Stark shift of 4,4-difluorocyclopentene at 80 kV/cm

Treat 4,4-difluorocyclopentene (SMILES FC1(F)CC=CC1), in one puckered conformation, as a rigid rotor with principal axes a, b and c, ignoring nuclear spin and any torsion or inversion (whose tunnelling can average away a component of a real dipole). Its calculated dipole (B3LYP/def2-SVPD) is 2.3 D along the a axis and 0.56 D along the c axis. With no angular momentum about the field, a state is a function of the field's direction n = (x, y, z) in the frame (a, b, c). In GHz, with its rounded rotational constants, a coupling of 0.5034 per D·kV/cm and L = −i n×∇ on the unit sphere,

H = 4.47 L_x² + 2.37 L_y² + 2.21 L_z² − 92.6x − 22.6z.

Bound its lowest eigenvalue E, and how well 80 kV/cm orients the dipole. All claims are about this model, not about experiment.

Bounds, including derived ones and any figure marked "at least", are rounded outwards (lower ones down, upper ones up), and the field term's minimum is rounded down. Gaps and percentages come from the printed bounds.

The field term alone gives E ≥ −95.3180. To use the kinetic energy, take Barta's bound E ≥ min Hψ/ψ with ψ = exp(k·n). The linear part of this local energy is (4.58k_x − 92.6)x + (6.84k_z − 22.6)z, when k_y = 0, and the rest is −4.47(n×k)_x² − 2.37(n×k)_y² − 2.21(n×k)_z². Cancelling the linear part, with k ≈ (20.2, 0, 3.3), proves E ≥ −995, worse than before. The better choice k = (4.13, 0, 0.916) has

Hψ/ψ ≈ −73.6846x − 16.3346z − 1.9886x² + 17.9318xz − 41.4463y² − 40.4249z².

Add 42.423(x² + y² + z² − 1), which is zero, and complete the squares:

40.43(x + 0.2217z − 0.9112)² + 0.9767y² + 0.01006(z + 0.209)² − 75.9927.

Done in exact fractions, this gives E ≥ −75.993.

From above, k = (4.4, 0, 0.97) has |⟨n⟩| = coth 2|k| − 1/(2|k|) = 0.8890283, with |k| = 4.505652, and energy (0.8890283/4.505652)(2.29·4.4² + 3.42·0.97² − 92.6·4.4 − 22.6·0.97). Hence E ≤ −75.336.

For a convergent ladder, keep the spherical harmonics up to J, and within the rest replace the field term by its minimum, about −95.3180. That lowers H and leaves only shell J + 1 coupled; higher shells lie above 2.21(J + 2)(J + 3) − 95.3180. At J = 0 the coupled levels solve E = −92.6²/[3(−90.74 − E)] − 22.6²/[3(−88.48 − E)], the rest of shell 1 lies at −88.64, and the bound is the least of all these.

J | lower | Ritz (upper) | gap/|E| | time
0 | −117 | 0 | 155% | 6 ms
1 | −110 | −52 | 77% | 6 ms
2 | −98 | −68 | 40% | 6 ms
3 | −83.7 | −73.7 | 13% | 6 ms
4 | −76.2 | −75.0 | 1.6% | 8 ms
5 | −75.400 | −75.321 | 0.10% | 8 ms
6 | −75.3566 | −75.3519 | 0.0062% | 9 ms
7 | −75.35449 | −75.35428 | 0.00028% | 10 ms
8 | −75.354406 | −75.354399 | 9.3×10⁻⁶% | 10 ms

So the exponentials miss E by 0.85% from below and 0.024% from above, and the ladder passes them at J = 5 and J = 6. Second-order perturbation theory, −(92.6²/4.58 + 22.6²/6.84)/3 = −649, is too low by at least 570. Harmonic libration about the field, with quanta 21.11 and 21.26, gives half their sum less 95.3180, or −74.13, too high by at least 1.2. Taken alone, the dipole along a gives [−73.171, −73.170] and the dipole along c gives [−12.001, −12.000]; their sum is too low by at least 9.8.

E is concave in the field, and its slope against the relative field is −√(92.6² + 22.6²)⟨cos⟩, for the angle between dipole and field. At 79.2 and 80.8 kV/cm it is at least −74.50748 and −76.20187, against at most −75.35439 midway. So (−74.50748 + 75.35439)/0.01 ≤ √(92.6² + 22.6²)⟨cos⟩ ≤ (−75.35439 + 76.20187)/0.01, and for 4,4-difluorocyclopentene ⟨cos⟩ lies in [0.88851, 0.88911]. The last Ritz state has ⟨n⟩ = (0.868, 0, 0.191), uncertified, for a dipole along (0.971, 0, 0.237). The next eigenvalue of this H, 4.58 above E without a field, lies in [−52.32835, −52.32824] by the last row's matrices, which is 23.0260 to 23.0262 above it.

Gaps and ratios use the printed bounds unless stated. Intermediate decimals and uncertified values are each rounded from full precision, but the libration estimate uses the printed ones. The comparisons with E use the table's best bounds, which are tighter than the worked exponentials'.